Weighted clusters for the spin-1/2 Heisenberg model on the diamond-decorated triangular lattice, J = (1, 0.5)

Spins 1/2 sit on the infinite triangular lattice with every bond replaced by a bonded pair of sites, each joined to both its ends. Its 2D cell has seven sites (A, B1 to B6), and B1(1,−1) is B1 shifted by (1,−1) cells. Each cell's 15 bonds form two symmetry classes:
class 1, J₁ = 1: A–B1, A–B1(1,−1), A–B2, A–B2(1,−1), A–B3, A–B3(−1,0), A–B4, A–B4(−1,0), A–B5, A–B5(0,1), A–B6, A–B6(0,1) (making a connected net)
class 2, J₂ = 0.5: B1–B2, B3–B4, B5–B6 (making dimers)
H = Σ J Sᵢ·Sⱼ counts each bond once, with ħ = 1. Bound the ground-state energy per site, e.

Bounds are rounded outwards (lower ones down, upper ones up), and a tiny safety margin can shift even round values. Gaps and percentages come from the printed numbers.

Let c₁, c₂ be the means of ⟨S·S⟩ over each class. Then e = (12/7)c₁ + (3/14)c₂. Adding angular momenta shows 12c₁ ≥ −7/2 on a twelve-arm star and 2c₁ + c₂ ≥ −3/4 on a triangle (A, B1, B2). Multiplying by 3/28 and 3/14 and summing gives e ≥ −0.5358.

Any state bounds e from above. These repeat a unit along the given cell vectors, perhaps with commuting or disjoint gates on top, so that interval arithmetic can evaluate them on the infinite lattice.
optimized unit | repeated by | e ≤
seven unentangled spins | (1,0) (0,1) | −0.375 + 10⁻⁶
seven spins with 15 commuting gates exp(−iθSᶻSᶻ), one a bond, in local axes | (1,0) (0,1) | −0.4405
one 14-site cluster | (1,0) (1,−2) | −0.4150
one 14-site cluster joined by two 4-site gates | (1,0) (1,−2) | −0.4315

For Anderson's cluster bound, spread one cell's total couplings, 12 for c₁ and 1.5 for c₂, over the matching terms in a cluster, to make an operator W. Averaged over its symmetry copies, ⟨W⟩ = 7e in the ground state, so e ≥ λ/7 for its lowest eigenvalue λ. The weights can be tuned, and other terms added with weights that cancel over equivalent places, since neither changes that average. These are six of 46 clusters tried with tuned weights, each the best trade-off of bound and simplicity in its size range, except IV, picked as a weaker contrast:
I, a triangle with two of its eleven neighbours: A, B1, B2, B1(1,−1), B2(1,−1)
II, A with seven of its twelve neighbours: A, B1, B2, B1(1,−1), B3(−1,0), B6(0,1), B4(−1,0), B5(0,1)
III, A with ten of its twelve neighbours: A, B1, B2, B1(1,−1), B2(1,−1), B3(−1,0), B6(0,1), B4(−1,0), B5(0,1), B3, B6
IV, a class-2 bond with its two neighbours and eight further sites: B1, B2, A, A(−1,1), B3(−1,0), B4(−1,0), B5(0,1), B6(0,1), B3(−1,1), B4(−1,1), B5(−1,1), B6(−1,1)
V, A with its twelve neighbours: A, B1, B2, B3, B4, B5, B6, B3(−1,0), B4(−1,0), B5(0,1), B6(0,1), B1(1,−1), B2(1,−1)
VI, a triangle with its eleven neighbours and two further sites: A, B1, B2, A(−1,1), B1(1,−1), B2(1,−1), B3, B4, B5, B6, A(1,0), A(0,−1), B3(−1,0), B4(−1,0), B5(0,1), B6(0,1)

The table has certified lower bounds on e, with the number of free weights in brackets. The gap is from a row's best bound to the best trial state's energy, relative to that energy's magnitude, 0.4405.
cluster | sites | bonds by class | equal weights | tuned weights | added pair terms | added four-site terms | gap | seconds
I | 5 | 4+2 | −0.5893 | none free | none free | none free | 34% | <0.1
II | 8 | 7+3 | −0.4975 | −0.4975 (5) | −0.4975 (10) | −0.4975 (45) | 13% | 0.4
III | 11 | 10+4 | −0.4608 | −0.4608 (8) | −0.4608 (26) | not run | 4.6% | 0.2
IV | 12 | 12+5 | −0.5139 | −0.5133 (2) | −0.5103 (4) | −0.5103 (27) | 16% | 2
V | 13 | 12+6 | −0.4465 | none free | none free | none free | 1.4% | 0.2
VI | 16 | 18+6 | −0.5343 | −0.4465 (3) | −0.4465 (5) | not run | 1.4% | 15
The 11 sites of III beat the 12 of IV by 0.0495.

Number the sites of V from 1 to 13. Equal weights put 1 for c₁ on 1–2, 1–3, 1–4, 1–5, 1–6, 1–7, 1–8, 1–9, 1–10, 1–11, 1–12, 1–13; 0.25 for c₂ on 2–3, 4–5, 6–7, 8–9, 10–11, 12–13. For total Sᶻ = 7/2, 9/2, 11/2, 13/2, W's lowest levels are −3.1250, −3.1250, −3.1250, 3.3750, and no other sector goes below the least of them. Interval Cholesky factorization proves W ≥ −3.1251, so e ≥ −0.4465.

So −0.4465 ≤ e ≤ −0.4405, which is 0.0655 to 0.0715 below the unentangled state's −0.375.
uncertified mean | optimum of cluster V | best trial state | difference × coefficient in e
c₁ | −0.2917 | −0.2883 | 0.0058
c₂ | 0.2500 | 0.2500 | 0.0000
The last column adds up to 0.0058, which differs from cluster V's gap of 0.0060 owing to rounding.

Reusing cluster V, without added terms, at other values of J₂ gives these bounds, beside its uncertified means:
J₂ | e ≥ | c₁ | c₂
−0.1 | −0.5108 | −0.29 | 0.25
0.1 | −0.4893 | −0.29 | 0.25
0.3 | −0.4679 | −0.29 | 0.25
0.7 | −0.4251 | −0.29 | 0.25
0.9 | −0.4036 | −0.29 | 0.25
1.3 | −0.4679 | −0.08 | −0.58
Used as a trial state at another J₂, the original ground state has energy e + ((3/7)c₂)(J₂ − 0.5), which can't be below that row's bound. Since e ≤ −0.4405, J₂ = 0.9 gives c₂ ≥ (−0.4036 + 0.4405)/(6/35) ≥ 0.215.